Temple–Kato bounds from the top down for a hindered plane rotor

(a) A plane rotor has H = −d²/dθ² + V with V = −(1/20) cos θ − (1/2) cos 2θ, on 2π-periodic functions and in units of its rotational constant. E₀ < E₁ < … are its levels among states even in θ. Starting from a crude lower bound on E₂, enclose E₁ and then E₀.
(b) As in (a), with V = −(1/20) cos θ − cos 2θ.

Bounds are rounded outwards (lower ones down, upper ones up), and energy variances are rounded up. Gaps and percentages come from the rounded numbers as printed.

(a) With c = cos θ ∈ [−1, 1], V = −c² − c/20 + 1/2.

Without V, level n is n². Since
  V + 11/20 = −c² − c/20 + 21/20 = (1 − c)(c + 21/20) ≥ 0
min–max gives E₂ ≥ 4 − 11/20 = 69/20 > 10/3.

Write η for a state's mean energy and σ² for its variance. For χ = c, (H − 1)χ = −c³ − c²/20 + c/2. Averaging over the normalized measure, ⟨cⁿ⁺²⟩/⟨cⁿ⟩ = (n + 1)/(n + 2) and odd moments vanish, so ⟨c²⟩ = 1/2, ⟨c⁴⟩ = 3/8 and ⟨c⁶⟩ = 5/16. Then
  ‖χ‖² = ⟨c²⟩ = 1/2
  (χ, (H − 1)χ) = ⟨−c⁴ − c³/20 + c²/2⟩ = −3/8 + 1/4 = −1/8
  ‖(H − 1)χ‖² = ⟨c⁶ + c⁵/10 − 399c⁴/400 − c³/20 + c²/4⟩ = 5/16 − 1197/3200 + 1/8 = 203/3200
so η₁ = 1 + (−1/8)/(1/2) = 3/4 and σ₁² = (203/3200)/(1/2) − (1/4)² = 103/1600. As (H − E₁)(H − 10/3) ≥ 0, E₁ ≥ 3/4 − (103/1600)/(10/3 − 3/4) = 8991/12400 > 0.725.

Now E₁ ≥ 7/10 serves in Temple's inequality for the lowest level. For ψ = 1, (H − 1/2)ψ = −c² − c/20. With the same moments,
  (ψ, (H − 1/2)ψ) = ⟨−c² − c/20⟩ = −1/2
  ‖(H − 1/2)ψ‖² = ⟨c⁴ + c³/10 + c²/400⟩ = 3/8 + 1/800 = 301/800
so η = 1/2 − 1/2 = 0 and σ² = 301/800 − (1/2)² = 101/800. Thus E₀ ≥ −(101/800)/(7/10) = −101/560 > −0.181.

Since E₀ ≤ 0, also H(H − E₁) ≥ 0, and χ gives Kato's E₁ ≤ 3/4 + (103/1600)/(3/4) = 1003/1200 < 0.836.

So −0.181 ≤ E₀ ≤ 0.000, a gap of 35% of the zero-point energy (0.517). Numerically (uncertified) E₀ ≈ −0.0328. On the same scale the lower bound misses it by 29%, and the upper by 6.3%. The interval 0.725 ≤ E₁ ≤ 0.836, around the numerical 0.7441, is 14% of the numerical spacing.

(b) With c = cos θ ∈ [−1, 1], V = −2c² − c/20 + 1.

Without V, level n is n². Since
  V + 21/20 = −2c² − c/20 + 41/20 = (1 − c)(2c + 41/20) ≥ 0
min–max gives E₂ ≥ 4 − 21/20 = 59/20 > 14/5.

For χ = c, Hχ = −2c³ − c²/20 + 2c. Averaging over the normalized measure, ⟨cⁿ⁺²⟩/⟨cⁿ⟩ = (n + 1)/(n + 2) and odd moments vanish, so ⟨c²⟩ = 1/2, ⟨c⁴⟩ = 3/8 and ⟨c⁶⟩ = 5/16. Then
  ‖χ‖² = ⟨c²⟩ = 1/2
  (χ, Hχ) = ⟨−2c⁴ − c³/20 + 2c²⟩ = −3/4 + 1 = 1/4
  ‖Hχ‖² = ⟨4c⁶ + c⁵/5 − 3199c⁴/400 − c³/5 + 4c²⟩ = 5/4 − 9597/3200 + 2 = 803/3200
so η₁ = (1/4)/(1/2) = 1/2 and σ₁² = (803/3200)/(1/2) − (1/2)² = 403/1600. As (H − E₁)(H − 14/5) ≥ 0, E₁ ≥ 1/2 − (403/1600)/(14/5 − 1/2) = 1437/3680 > 0.3904.

Now E₁ ≥ 3/8 serves in Temple's inequality for the lowest level. For ψ = 1 + 2c²/3, Hψ = −4c⁴/3 − c³/30 + 4c²/3 − c/20 − 1/3. With ⟨c⁸⟩ = 35/128 as well,
  ‖ψ‖² = ⟨4c⁴/9 + 4c²/3 + 1⟩ = 1/6 + 2/3 + 1 = 11/6
  (ψ, Hψ) = ⟨−8c⁶/9 − c⁵/45 − 4c⁴/9 − c³/15 + 10c²/9 − c/20 − 1/3⟩ = −5/18 − 1/6 + 5/9 − 1/3 = −2/9
  ‖Hψ‖² = ⟨16c⁸/9 + 4c⁷/45 − 3199c⁶/900 + 2c⁵/45 + 267c⁴/100 − c³/9 − 3191c²/3600 + c/30 + 1/9⟩ = 35/72 − 3199/2880 + 801/800 − 3191/7200 + 1/9 = 641/14400
so η = (−2/9)/(11/6) = −4/33 and σ² = (641/14400)/(11/6) − (4/33)² < 0.00959. Thus E₀ ≥ −4/33 − 0.00959/(3/8 + 4/33) > −0.1406.

Since E₀ ≤ −4/33, also (H + 4/33)(H − E₁) ≥ 0, and χ gives Kato's E₁ ≤ 1/2 + (403/1600)/(1/2 + 4/33) = 29699/32800 < 0.9055.

So −0.1406 ≤ E₀ ≤ −0.1212, a gap of 2.1% of the zero-point energy (0.926). Numerically (uncertified) E₀ ≈ −0.12436. On the same scale the lower bound misses it by 1.8%, and the upper by 0.34%. The interval 0.3904 ≤ E₁ ≤ 0.9055, around the numerical 0.47314, is 86% of the numerical spacing.